Ground-state positivity for four Pauli strings on three qubits

Each site has a spin ½ with Pauli matrices X, Y, Z, and a string is a product of these. Without a trial state, bound ⟨O⟩ from below in every ground state, for
  (a) H = X₁Z₂ − 2X₂X₃ + 2Y₂X₃ − 2Y₁Z₂Y₃
    O = −X₁Z₂
  (b) H = −X₁Z₂ − X₂X₃ − Y₂X₃ − Y₁Z₂Y₃
    O = X₂X₃
  (c) H = X₁Z₂ + 2X₂X₃ + 2Y₂X₃ − 2Y₁Z₂Y₃
    O = −Y₂X₃
  (d) H = −4X₁Z₂ + X₂X₃ + 4Y₂X₃ − 4Y₁Z₂Y₃
    O = −X₂X₃

Lower bounds are rounded down. Percentages come from the rounded numbers as printed.

(a) No operator A can lower a ground state's energy E₀, so ⟨A†[H, A]⟩ = ⟨A†(H − E₀)A⟩ ≥ 0. Write Re for the Hermitian part. A commutator with H has mean 0 in any eigenstate. Take
  A₁ = 5Y₁Z₂Y₃ − iZ₁Y₃
    [H, A₁] = 10iZ₁Y₃ − 2Y₁Z₂Y₃ − 4Z₁X₂Z₃ + 4Z₁Y₂Z₃ − 4X₁Z₂
    Re(A₁†[H, A₁]) = −20 − 52X₁Z₂ + 4X₂X₃ − 4Y₂X₃ + 4Y₁Z₂Y₃
  i[H, X₁Y₂X₃]/2 = X₂X₃ + 2X₁Z₂ + 2Z₁X₂Z₃, whose mean is 0
  i[H, X₁X₂X₃]/2 = −Y₂X₃ + 2X₁Z₂ − 2Z₁Y₂Z₃, whose mean is 0
  i[H, Z₁Y₃]/2 = Y₁Z₂Y₃ + 2Z₁X₂Z₃ − 2Z₁Y₂Z₃ + 2X₁Z₂, whose mean is 0
Let W = Re(A₁†[H, A₁]) − 4(i[H, X₁Y₂X₃]/2) − 4(i[H, X₁X₂X₃]/2) + 4(i[H, Z₁Y₃]/2), and compare it with O term by term:
operator | coefficient in W | in 60·O
X₁Z₂ | −52 − 4·2 − 4·2 + 4·2 = −60 | −60
X₂X₃ | 4 − 4 = 0 | 0
Y₂X₃ | −4 − 4·(−1) = 0 | 0
Y₁Z₂Y₃ | 4 + 4 = 8 | 0
Z₁X₂Z₃ | −4·2 + 4·2 = 0 | 0
Z₁Y₂Z₃ | −4·(−2) + 4·(−2) = 0 | 0
1 | −20 | 0
So 60·O = W + 20 − 8Y₁Z₂Y₃. As ⟨W⟩ ≥ 0 and no string's mean exceeds 1 in size, ⟨O⟩ ≥ (20 − 8)/60 = 1/5 = 0.2.

Numerically (uncertified) the least mean is 0.203, of which the bound proves 99%.

(b) Squares have nonnegative means in any state. Take
  A₁ = 7Z₂ − 4iY₂X₃ + 4iX₂X₃
    [H, A₁] = 8X₁X₂X₃ + 8X₁Y₂X₃ + 14iY₂X₃ − 16Z₂ − 14iX₂X₃
    Re(A₁†[H, A₁]) = −224 + 64X₁Z₂ + 162X₂X₃ + 162Y₂X₃
  A₂ = 5 − 8X₂X₃ − 4iX₁Y₂X₃ + 4iZ₂
    A₂†A₂ = 121 − 80X₂X₃ − 64X₁Z₂ − 64Y₂X₃
  i[H, Z₂]/2 = −Y₂X₃ + X₂X₃, whose mean is 0
Let W = Re(A₁†[H, A₁]) + A₂†A₂ + 98(i[H, Z₂]/2):
operator | in W | in 180·O
X₂X₃ | 162 − 80 + 98 = 180 | 180
X₁Z₂ | 64 − 64 = 0 | 0
Y₂X₃ | 162 − 64 + 98·(−1) = 0 | 0
1 | −224 + 121 = −103 | 0
So 180·O = W + 103. As ⟨W⟩ ≥ 0, ⟨O⟩ ≥ 103/180 ≥ 0.5722.

Numerically the least mean is 0.653, of which the bound proves 88%.

(c) Take
  A₁ = X₂ − 8iZ₂X₃ − 8X₃ + 12iY₁Y₂Y₃
    [H, A₁] = 2iX₁Y₂ − 32Y₂ − 16X₂ − 32iY₁Z₂Z₃ − 4iZ₂X₃ − 16Y₁Z₃ − 4iY₁Y₂Y₃
    Re(A₁†[H, A₁]) = −32 − 2X₁Z₂ + 256X₂X₃ − 64Y₁Y₂Z₃ + 188Y₂X₃ − 32Y₁X₂Z₃ + 324Y₁Z₂Y₃
  A₂ = 2Z₂ − iX₂X₃ − Y₁Y₃
    [H, A₂] = 2X₁Y₂X₃ − 2iZ₁Z₂Y₃ − 8iY₂X₃ − 4iY₁X₂Z₃ + 8iX₂X₃ − 4Z₂ − 4iY₁Y₂Z₃
    Re(A₂†[H, A₂]) = −16 − 4X₁Z₂ − 20X₂X₃ + 16Y₁Y₂Z₃ − 24Y₂X₃ + 8Y₁Z₂Y₃ + 4Z₁Y₂Z₃ − 16Y₁X₂Z₃
  A₃ = 2X₂X₃ + 6iZ₂ + 7Y₁Y₂Z₃
    [H, A₃] = 4iX₁Y₂X₃ + 24Y₂X₃ − 8iZ₂ − 24X₂X₃ − 28iY₁Y₃
    Re(A₃†[H, A₃]) = −96 − 8X₁Z₂ − 144X₂X₃ − 356Y₂X₃ + 112Y₁X₂Z₃ − 336Y₁Z₂Y₃
  i[H, X₁X₂X₃]/2 = −Y₂X₃ + 2X₁Z₂ − 2Z₁Y₂Z₃, whose mean is 0
  i[H, Z₂]/2 = 2Y₂X₃ − 2X₂X₃, whose mean is 0
Let W = Re(A₁†[H, A₁]) + 4Re(A₂†[H, A₂]) + Re(A₃†[H, A₃]) + 8(i[H, X₁X₂X₃]/2) + 16(i[H, Z₂]/2):
operator | in W | in 240·O
Y₂X₃ | 188 + 4·(−24) − 356 + 8·(−1) + 16·2 = −240 | −240
X₁Z₂ | −2 + 4·(−4) − 8 + 8·2 = −10 | 0
X₂X₃ | 256 + 4·(−20) − 144 + 16·(−2) = 0 | 0
Y₁Y₂Z₃ | −64 + 4·16 = 0 | 0
Y₁X₂Z₃ | −32 + 4·(−16) + 112 = 16 | 0
Y₁Z₂Y₃ | 324 + 4·8 − 336 = 20 | 0
Z₁Y₂Z₃ | 4·4 + 8·(−2) = 0 | 0
1 | −32 + 4·(−16) − 96 = −192 | 0
So 240·O = W + 192 + 10X₁Z₂ − 16Y₁X₂Z₃ − 20Y₁Z₂Y₃. Thus ⟨O⟩ ≥ (192 − 10 − 16 − 20)/240 = 73/120 ≥ 0.6083.

Numerically the least mean is 0.692, of which the bound proves 88%.

(d) Take
  A₁ = 4Z₂ + iY₂X₃ − 3iX₂X₃
    [H, A₁] = −8X₁X₂X₃ − 24X₁Y₂X₃ − 8iY₂X₃ − 26Z₂ + 32iX₂X₃
    Re(A₁†[H, A₁]) = −208 + 80X₁Z₂ − 58X₂X₃ − 206Y₂X₃
  A₂ = 8Y₂ − iZ₂X₃ − 5iX₁X₂ + 6X₃
    A₂†A₂ = 126 + 16X₂X₃ − 80X₁Z₂ + 96Y₂X₃
  i[H, Z₂]/2 = Y₂X₃ − 4X₂X₃, whose mean is 0
Let W = Re(A₁†[H, A₁]) + A₂†A₂ + 110(i[H, Z₂]/2):
operator | in W | in 482·O
X₂X₃ | −58 + 16 + 110·(−4) = −482 | −482
X₁Z₂ | 80 − 80 = 0 | 0
Y₂X₃ | −206 + 96 + 110 = 0 | 0
1 | −208 + 126 = −82 | 0
So 482·O = W + 82. Thus ⟨O⟩ ≥ 41/241 ≥ 0.1701.

Numerically the least mean is 0.218, of which the bound proves 78%.